Ising model on the simple cubic lattice, with J₁, J₂, J₃ and J₅

The infinite simple cubic lattice consists of the integer points (x, y, z), with metric R² = x² + y² + z². Each site has a spin σ = ±1, and H = Σ J σᵢσⱼ, counting each pair once, with couplings labelled by symmetry class.

class | R² | example | pairs per site
1 | 1 | (0,0,0) to (1,0,0) | 3
2 | 2 | (0,0,0) to (1,1,0) | 6
3 | 3 | (0,0,0) to (1,1,1) | 4
5 | 5 | (0,0,0) to (2,1,0) | 12

Bound the ground-state energy per site, E₀, for (J₁, J₂, J₃, J₅) = (2, −1, 1, −2), (2, 1, 1, −2), (−20, −6, 1, 5) and (−6, 1, −2, 1).

With spatial averages C = ⟨σᵢσⱼ⟩, the energy per site is E = 3J₁C₁ + 6J₂C₂ + 4J₃C₃ + 12J₅C₅. An inequality that holds in every state of a small cluster can be averaged over all the cluster's symmetry images. That makes it a linear constraint on these moments in any configuration, periodic or not. Below, a, b, c, … are the values on a cluster's sites, in order, and brackets give the classes of their pairs. Each step adds a constraint that the last optimum violates, and minimizes E again. The steps were picked from a wider search, with the final certificate known.

For (2, −1, 1, −2), E = 6C₁ − 6C₂ + 4C₃ − 24C₅. Term by term, E ≥ −40 at the moments (C₁, C₂, C₃, C₅) = (−1, 1, −1, 1).
On the triangle a (0,0,0), b (1,0,0), c (2,1,0) [ab in class 1; bc in 2; ac in 5], ⟨(a+b−c)²⟩ = 3 + 2C₁ − 2C₂ − 2C₅ ≥ 1, as the sum is odd, so L₁ = 1 + C₁ − C₂ − C₅ ≥ 0. It was −2 at the last optimum; now linear programming gives E ≥ −28 at (−1, −1, −1, 1).
On the triangle a (0,0,0), b (2,1,0), c (1,2,0) [bc in 2; ab, ac in 5], (b+c−a)² ≥ 1 gives L₂ = 1 + C₂ − 2C₅ ≥ 0. It was −2, but (1, 1, −1, 1) still reaches −28.
On (0,0,0), (2,1,0), (1,0,1) [ac in 2; bc in 3; ab in 5], (b+c−a)² ≥ 1 gives L₃ = 1 − C₂ + C₃ − C₅ ≥ 0. It was −2; now E ≥ −20 at (1, 1, 1, 1).
The certificate is E + 20 = 6L₁ + 4L₂ + 4L₃ + 6(1 − C₅), in which no term is negative. From above, a search of periodic cells suggests σ = +1 everywhere. Per cell 0 of 3, 0 of 6, 0 of 4 and 0 of 12 pairs are antiparallel, which matches the optimum, so E₀ = −20.
Relative to the ordering energy (a uniformly random configuration’s energy minus this one’s), 20, the gap went 100%, 40%, 40%, 0, and dropping one constraint reopens it to 60% (L₁), 40% (L₂) or 40% (L₃). For general couplings the multipliers are 3J₁ on L₁, 3J₁ + 6J₂ + 4J₃ on L₂, 4J₃ on L₃ and −9J₁ − 12J₂ − 12J₃ − 12J₅ on (1 − C₅). Varying J₂ alone, the proof holds for −5/3 ≤ J₂ ≤ −1/2.

For (2, 1, 1, −2), E = 6C₁ + 6C₂ + 4C₃ − 24C₅. With L₁ to L₃, E ≥ −20 at (−1, −1/3, −1, 1/3).
On (0,0,0), (1,0,0), (0,1,0) [ab, ac in 1; bc in 2], (a+b+c)² ≥ 1 gives L₄ = 1 + 2C₁ + C₂ ≥ 0. It was −4/3; now E ≥ −17 at (−1/2, 0, −1/2, 1/2).
On a (0,0,−1), b (−1,−1,0), c (0,0,0), d (1,0,0), e (0,1,0), f (−1,−1,1), g (1,0,1), k (0,1,1), add these lines, whose means follow the arrows:
  3ac + bf + dg + ek → 6C₁
  4gk + de − (ad + ae) − 3(cg + ck) → −3C₂
  3cf + ab + dk + eg → 6C₃
  −(bd + be) − 4(ag + ak + fg + fk) → −18C₅
  4af − (bg + bk + df + ef) → 0, in a further class 6, with R² = 6
Over 2⁸ states the least sum is −9, so L₅ = 3 + 2C₁ − C₂ + 2C₃ − 6C₅ ≥ 0. It was −2; now E ≥ −68/5 at (−1/5, −3/5, −1, 1/5).
On a (1,0,0), b (0,1,0), c (2,2,0), d (1,0,1), e (0,1,1) [ad, be in 1; ab, de in 2; ae, bd in 3; ac, bc in 5; cd, ce in 6], ⟨(a+b−c+d+e)²⟩ = 5 + 4C₁ + 4C₂ + 4C₃ − 4C₅ − 4C₆ ≥ 1, so 1 + C₁ + C₂ + C₃ − C₅ − C₆ ≥ 0. On a (0,0,−1), b (2,0,0), c (0,1,0), d (1,2,0), e (1,0,1) [ac, be, cd in 2; ce in 3; ab, ae, bc, bd, de in 5; ad in 6], ⟨(a−b+c+d−e)²⟩ = 5 + 6C₂ − 2C₃ − 10C₅ + 2C₆ ≥ 1, so 2 + 3C₂ − C₃ − 5C₅ + C₆ ≥ 0. Adding these two cancels C₆ and leaves L₆ = 3 + C₁ + 4C₂ − 6C₅ ≥ 0. It was −4/5; now E ≥ −12 at (−13/25, 1/25, 9/25, 11/25).
The certificate is E + 12 = 2L₅ + 2L₆. Take σ = −1 only where z ≡ 0 mod 2 (2-site cell). Per cell 2 of 6, 8 of 12, 8 of 8 and 8 of 24 pairs are antiparallel, and the moments are (1/3, −1/3, −1, 1/3), so E₀ = −12.
Relative to the ordering energy, 12, the gap went 67%, 42%, 13%, 0, and dropping one constraint reopens it to 29% (L₅) or 13% (L₆). The simpler choice of σ = +1 everywhere has moments (1, 1, 1, 1), so the certificate's nonzero term is L₆ = 2, and it lies 2·2 = 4 above the lower bound.

For (−20, −6, 1, 5), E = −60C₁ − 36C₂ + 4C₃ + 60C₅. With L₁ to L₆, E ≥ −160 at (1, 1, −1, −1).
On the sites of L₁, (a−b+c)² ≥ 1 gives L₇ = 1 − C₁ − C₂ + C₅ ≥ 0. It was −2; now E ≥ −88 at (1, −1, −1, −1).
On the sites of L₄, (b+c−a)² ≥ 1 gives L₈ = 1 − 2C₁ + C₂ ≥ 0. It was −2; now E ≥ −72 at (1/3, −1/3, −1, −1).
On the sites of L₂, (a+b+c)² ≥ 1 gives L₉ = 1 + C₂ + 2C₅ ≥ 0. It was −4/3; now E ≥ −64 at (1/2, 0, −1, −1/2).
On (0,0,0), (1,1,0), (0,0,1) [ac in 1; ab in 2; bc in 3], (b+c−a)² ≥ 1 gives L₁₀ = 1 − C₁ − C₂ + C₃ ≥ 0. It was −1/2; now E ≥ −62 at (1/2, 0, −1/2, −1/2).
On a (0,0,−1), b (0,−1,0), c (0,0,0), d (1,0,0), e (2,0,0), f (1,1,0), g (0,0,1) [ac, bc, cd, cg, de, df in 1; ab, ad, bd, bg, cf, dg, ef in 2; af, fg in 3; ag, ce in a further class 4, with R² = 4; ae, be, bf, eg in 5], ⟨(a+b−c−d+e+f+g)²⟩ = 7 − 8C₁ − 2C₂ + 4C₃ + 8C₅ ≥ 1, so L₁₁ = 3 − 4C₁ − C₂ + 2C₃ + 4C₅ ≥ 0. It was −2; now E ≥ −58 at (1/2, 0, 1/2, −1/2).
On a (0,0,−1), b (1,0,−1), c (0,−1,0), d (1,−1,0), e (−1,0,0), f (0,0,0), g (1,0,0), k (2,0,0), l (0,1,0), m (1,1,0), o (0,−1,1), p (0,0,1), r (1,0,1), s (1,1,1), add:
  −(af + bg + cf + ef + gk + gm + op + rs) − 2(cd + co + dg + fl + lm + ms) → −20C₁
  2(do + ls) + al + bd − (ag + bf + ce + df + dr + fo + fr + gl + gp + gs + km + lp + or + ps) → −8C₂
  cr + eo + ks + mp − (am + bc + fs + go) → 0, in class 3
  4os + 2(cm + dl + ds + lo) + ak + ao + ar + be + bp + bs + de + kl → 20C₅
  as + bo + es + ko − 2(cs + mo) → 0, in class 6
Over 2¹⁴ states the least sum is −16, so L₁₂ = 4 − 5C₁ − 2C₂ + 5C₅ ≥ 0. It was −1; now E ≥ −52 at (2/3, 1/3, 0, 0).
The certificate is E + 52 = 22L₇ + 2L₁₁ + 6L₁₂. Take σ = −1 only where z ≡ 0, 1 mod 4 (4-site cell). Per cell 2 of 12, 8 of 24, 8 of 16 and 24 of 48 pairs are antiparallel, which matches the optimum, so E₀ = −52.
Relative to the ordering energy, 52, the gap went 208%, 69%, 38%, 23%, 19%, 12%, 0, and dropping one constraint reopens it to 17% (L₇), 5.1% (L₁₁) or 12% (L₁₂). For general couplings the multipliers are (4J₃ − 5J₁ − 20J₂ − 36J₅)/2 on L₇, (−3J₁ − 12J₅)/2 on L₈, 2J₃ on L₁₁ and (J₁ + 4J₂ − 4J₃ + 12J₅)/2 on L₁₂. Varying J₂ alone, the proof holds for −9 ≤ J₂ ≤ −19/5. Below −9 the structure is beaten by σ = −1 only where x + y + z ≡ 0 mod 2 (2-site cell, rock-salt order), with moments (−1, 1, −1, −1).

For (−6, 1, −2, 1), E = −18C₁ + 6C₂ − 8C₃ + 12C₅. With L₁ to L₁₂, E ≥ −152/7 at (3/7, −1/7, 1, −3/7).
On a (2,0,0), b (0,1,0), c (1,1,0), d (0,0,1), e (1,0,1) [bc, de in 1; ac, ae, bd, ce in 2; be, cd in 3; ab, ad in 5], ⟨(a+b−c+d−e)²⟩ = 5 − 4C₁ − 4C₃ + 4C₅ ≥ 1, so L₁₃ = 1 − C₁ − C₃ + C₅ ≥ 0. It was −6/7; now E ≥ −104/7 at (3/7, −1/7, 1/7, −3/7).
On a (0,0,0), b (1,0,0), c (0,1,0), d (1,1,0), e (0,0,1), f (1,0,1), g (0,1,1) [ab, ac, ae, bd, bf, cd, cg, ef, eg in 1; ad, af, ag, bc, be, ce, df, dg, fg in 2; bg, cf, de in 3], ⟨(a−b−c+d−e+f+g)²⟩ = 7 − 18C₁ + 18C₂ − 6C₃ ≥ 1, so L₁₄ = 1 − 3C₁ + 3C₂ − C₃ ≥ 0. It was −6/7; now E ≥ −676/53 at (15/53, 1/53, 11/53, −27/53).
On the sites of L₁₂, add:
  −(af + bg + cd + dg + fl + fp + gr + lm) − 2pr − 3(co + ms) → −16C₁
  al + bd + cg + cp + do + dr + fm + fr + gp + lp + ls + mr − (ac + bm + ce + ep + fo + gs + km + kr) → 4C₂
  eo + ks − (cr + dp + fs + go + lr + mp) − 2(am + bc) → −8C₃
  4os + 2(ao + bs + cm) + ak + be + de + ds + er + kl + kp + lo − (ar + bp) → 16C₅
  ap + br − (eg + fk) → 0, in class 4
  2(as + bo) + es + ko − 3(cs + mo) → 0, in class 6
Over 2¹⁴ states the least sum is −12, so L₁₅ = 3 − 4C₁ + C₂ − 2C₃ + 4C₅ ≥ 0. It was −30/53; now E ≥ −12 at (5/9, 1/3, 1/3, −1/9).
The certificate is E + 12 = 2L₇ + 2L₁₃ + 2L₁₄ + 2L₁₅. Take σ = −1 only where y − z ≡ 0, 1, 2 mod 6 (6-site cell). Per cell 4 of 18, 12 of 36, 8 of 24 and 40 of 72 pairs are antiparallel, which matches the optimum, so E₀ = −12.
Relative to the ordering energy, 12, the gap went 81%, 24%, 6.3%, 0, and dropping one constraint reopens it to 6.7% (L₁₃), 15% (L₁₄) or 6.3% (L₁₅). Dropping just L₇ costs nothing. As C₁ = 5/9 − (7/9)L₇ − (1/9)L₁₃ − (1/3)L₁₄ + (2/9)L₁₅, any configuration within ε of E₀ has 5/9 − (7/18)ε ≤ C₁ ≤ 5/9 + (1/9)ε.

The searches whose results were kept took 1 s.